Metropolis dynamics of an Ising chain with second-neighbour coupling

Each site of an infinite chain has a spin + or −. A configuration's weight has a factor 2 for each pair of equal neighbours, 1/2 for each equal pair at distance 2 and 4 for each + spin. Each site flips at the rate min(1, new weight/old weight). Bound the generator's gap Δ in equilibrium.

All bounds are rounded outwards (lower ones down, upper ones up). The percentage width comes from the printed bounds, as does the percentage after “at least”, which is rounded down.

Minus the generator is H = Σhᵢ, where hᵢ flips site i (the dot), and is a projector times the sum g of its two rates:
context | + → − | − → + | g
++·++ ++·−− +−·+− −+·−+ −−·++ −−·−− | 1/4 | 1 | 5/4
++·+− −+·++ −+·−− −−·+− | 1/16 | 1 | 17/16
++·−+ +−·++ +−·−− −−·−+ | 1 | 1 | 2
+−·−+ | 1 | 1/4 | 5/4
−+·+− | 1/64 | 1 | 65/64

Path coupling gives Δ ≥ κ if a one-site difference between two copies always heals faster, by κ, than it spreads. It spreads to a neighbour at the difference of that neighbour's two flip rates. The worst contexts, one for each net rate:
context | healing rate | spreading rates at offsets −2,−1,1,2 | net
++−−·++−+ | 5/4 | 0, 3/4, 3/64, 3/4 | −19/64
−+++·+++− | 5/4 | 3/64, 3/4, 3/4, 3/64 | −11/32
++−+·−−++ | 17/16 | 0, 3/4, 3/4, 0 | −7/16
++++·+++− | 5/4 | 3/16, 3/4, 3/4, 3/64 | −31/64
++++·++++ | 5/4 | 3/16, 3/4, 3/4, 3/16 | −5/8
So it fails.

On 2 free sites (in parentheses) between fixed ones, the slowest blocks of H are
++(++,+−,−+,−−)++ (and 1 more with this spectrum): [[2,−1,−1,0], [−4,8,0,−4], [−4,0,8,−4], [0,−4,−4,8]]/4, eigenvalues 0, 1, 2, 7/2
++(++,+−,−+,−−)+− (and 5 more with this spectrum): [[5,−1,−4,0], [−16,32,0,−16], [−16,0,20,−4], [0,−16,−16,32]]/16, characteristic polynomial x(64x³ − 356x² + 581x − 286), eigenvalues 0, 0.956, 1.51, 3.10
−+(++,+−,−+,−−)+− (and 1 more with this spectrum): [[2,−1,−1,0], [−16,20,0,−4], [−16,0,20,−4], [0,−16,−16,32]]/16, characteristic polynomial x(4x − 5)(32x² − 108x + 73), eigenvalues 0, (27 − √145)/16, 5/4, (27 + √145)/16
−+(++,+−,−+,−−)−− (and 1 more with this spectrum): [[17,−16,−1,0], [−64,68,0,−4], [−64,0,128,−64], [0,−64,−64,128]]/64, characteristic polynomial x(1024x³ − 5456x² + 8465x − 4018), eigenvalues 0, 0.978, 1.33, 3.02

On 3 free sites, the slowest blocks of H are
−+(+++,++−,+−+,+−−,−++,−+−,−−+,−−−)+−: [[24,−4,−16,0,−4,0,0,0], [−64,129,0,−64,0,−1,0,0], [−64,0,96,−16,0,0,−16,0], [0,−64,−64,132,0,0,0,−4], [−64,0,0,0,129,−1,−64,0], [0,−64,0,0,−64,192,0,−64], [0,0,−64,0,−64,0,132,−4], [0,0,0,−64,0,−16,−64,144]]/64, eigenvalues 0, 0.935, 1.04, 1.68, 2.05, …
−+(+++,++−,+−+,+−−,−++,−+−,−−+,−−−)−− (and 1 more with this spectrum): [[24,−16,−4,0,−4,0,0,0], [−64,81,0,−16,0,−1,0,0], [−64,0,144,−64,0,0,−16,0], [0,−64,−64,132,0,0,0,−4], [−64,0,0,0,84,−4,−16,0], [0,−64,0,0,−64,192,0,−64], [0,0,−64,0,−64,0,144,−16], [0,0,0,−64,0,−64,−64,192]]/64, eigenvalues 0, 0.941, 1.05, 1.57, 2.02, …

A short certificate, checked exactly, is M = 0.5{h₁,h₂} + 0.5{h₂,h₃} + {h₁,h₃} + ΣᵢΣ_P aᵢ(P) g(P) Pᵢ ≥ 0, where h = Σg(P) P, with one projector P for each context:
context | g | a₁, a₂, a₃ | g − Σa
++·++ | 5/4 | 0.22, 0.2, 0.21 | 0.62
++·+− | 17/16 | 0, 0.39, 0.05 | 0.6225
++·−+ | 2 | 0.65, 0.15, 0.58 | 0.62
++·−− | 5/4 | 0.35, 0.05, 0.23 | 0.62
+−·++ | 2 | 0.6, 0.15, 0.63 | 0.62
+−·+− | 5/4 | 0.7, −0.25, 0.18 | 0.62
+−·−+ | 5/4 | 0.4, −0.05, 0.28 | 0.62
+−·−−, −−·−+ | 2 | 0.6, 0.2, 0.58 | 0.62
−+·++ | 17/16 | 0.05, 0.4, −0.01 | 0.6225
−+·+− | 65/64 | 0, 0.4, −0.01 | 0.625625
−+·−+ | 5/4 | 0.2, −0.2, 0.63 | 0.62
−+·−− | 17/16 | 0.2, 0, 0.24 | 0.6225
−−·++ | 5/4 | 0.2, 0.05, 0.38 | 0.62
−−·+− | 17/16 | 0.3, 0, 0.14 | 0.6225
−−·−− | 5/4 | 0.2, 0.1, 0.33 | 0.62
The anticommutators have total weight 1 at each distance up to 2, as in H², and farther terms commute and have products ≥ 0. So the translates of M add up to at most H² − 0.62H, and Δ ≥ 0.62.

The transfer matrix on ++, +−, −+, −− is [[8,2,0,0], [0,0,4,4], [16,1,0,0], [0,0,8,2]]/2. From x⁴ − 5x³ + 3x² − 15x − 36 = 0 its top eigenvalue is 5.227, with left vector (1, 0.2060, 0.1534, 0.09746) and right (1, 1.227, 1.648, 1.559). Unrounded, these give P(+++) = 0.462, P(++−) = 0.142, P(+−+) = 0.0784, P(+−−) = 0.0741, P(−++) = 0.142, P(−+−) = 0.0109, P(−−+) = 0.0741, P(−−−) = 0.0175, which add up to 1 before rounding.

Upper bounds. A test function Σₓe^(ikx)uₓ gives Δ ≤ f/S, its Dirichlet form over its variance, per site. Below, [w] is 1 where the string w occurs and 0 elsewhere. For u = spin at k = π/3, f sums probability × rate × |change|² over one direction of each move that contributes: +(−→+) 0.15250 × 1 × 4; −(−→+)+ 0.074144 × 1 × 4; +−(−→+)−+ 0.011471 × 1/4 × 4; +−(−→+)−− 0.0027136 × 1 × 4; −−(−→+)− 0.0033556 × 1 × 4. S is the Fourier sum of the covariances at all distances, and both come from unrounded values. The best few distinct bounds from each length of string, with k the best multiple of π/2 or π/3 for each u:
u | mean | covariance at distance 0, 1, … | k | S | f | Δ ≤
spin | 0.512 | 0.738, 0.128, −0.125 | π/3 | 1.0844 | 0.94232 | 0.869
[++] | 0.603 | 0.239, 0.0977, −0.0107 | π/3 | 0.4085 | 0.3834 | 0.939
[+−] | 0.152 | 0.129, −0.0233, −0.0177 | π/3 | 0.1229 | 0.1614 | 1.32
[+++] | 0.462 | 0.249, 0.140, 0.0572 | π/3 | 0.365 | 0.440 | 1.21
[++−] | 0.142 | 0.122, −0.0201, −0.0201 | π/3 | 0.126 | 0.163 | 1.30
[++++] | 0.353 | 0.228, 0.146, 0.0821, 0.0335 | 0 | 0.728 | 1.01 | 1.39
Optimizing u on 3, 4, 5, 7, 9 sites (4, 8, 16, 64, 256 parameters, 0.6 s) gives Δ ≤ 0.815, 0.8057, 0.8026, 0.8022, 0.8022 at k = 19π/48.

Lower bounds. Let εₘ be the least nonzero level of m consecutive terms with the worst fixed boundary. Terms more than 2 apart commute, so their products are ≥ 0, and ‖h‖ ≤ 2. Squaring the block and adding its translates, as Knabe did, then gives Δ ≥ (mεₘ − 2² × 2)/(m − 2), which no length below makes positive. More flexibly, a semidefinite program makes Σᵢⱼhᵢhⱼ/(m − |i − j|) − γΣhᵢ/m + Y⊗1 − 1⊗Y ≥ 0 on the block, where Y acts on the excited states of m − 1 terms, within each class of strings that they connect. Over all translates Y cancels and only distant products are missing, so H² ≥ γH and Δ ≥ γ.
m | largest matrix | εₘ ≥ | that boundary | unknowns in Y | γ | seconds
3 | 8 | 0.9353 | −+…+− | 96 | 0.674 | 0.08
4 | 16 | 0.9204 | ++…−− | 448 | 0.756 | 0.2
5 | 32 | 0.8907 | ++…++ | 1920 | 0.7934 | 2
6 | 64 | 0.8916 | −−…−− | 7936 | 0.8006 | 68
7 | 128 | 0.8612 | ++…++ | – | not run | 0.1
8 | 256 | 0.8611 | ++…+− | – | not run | 0.5

What mattered at m = 5. Each version of that inequality is limited by a worst block state (uncertified), whose products at distance 0, 1, … add up to about the best γ, in units of its energy. With Y = 0 it has 15, 35, <1, 35, 15% of its energy on successive terms, whereas Y forces equal shares.
version | % of its energy in the leading contexts | products by distance | γ
Y = 0 | ++·++: 48, ++·−+: 18, +−·++: 18, ++·−−: 4, the rest: 12 | 1.517, −0.434, −0.455, 0.008, 0.0001 | 0.636
no products beyond distance 2 | ++·++: 37.0, ++·−+: 17.5, +−·++: 17.5, ++·−−: 6.2, the rest: 21.8 | 1.512, −0.222, −0.577 | 0.714
full | ++·++: 35, ++·−+: 19, +−·++: 19, ++·−−: 6, the rest: 21 | 1.531, −0.233, −0.528, 0.018, 0.005 | 0.7934

So 0.8006 ≤ Δ ≤ 0.8022, a width of 0.20% of the upper bound. The level ε₈ exceeds Δ by at least 7.3%.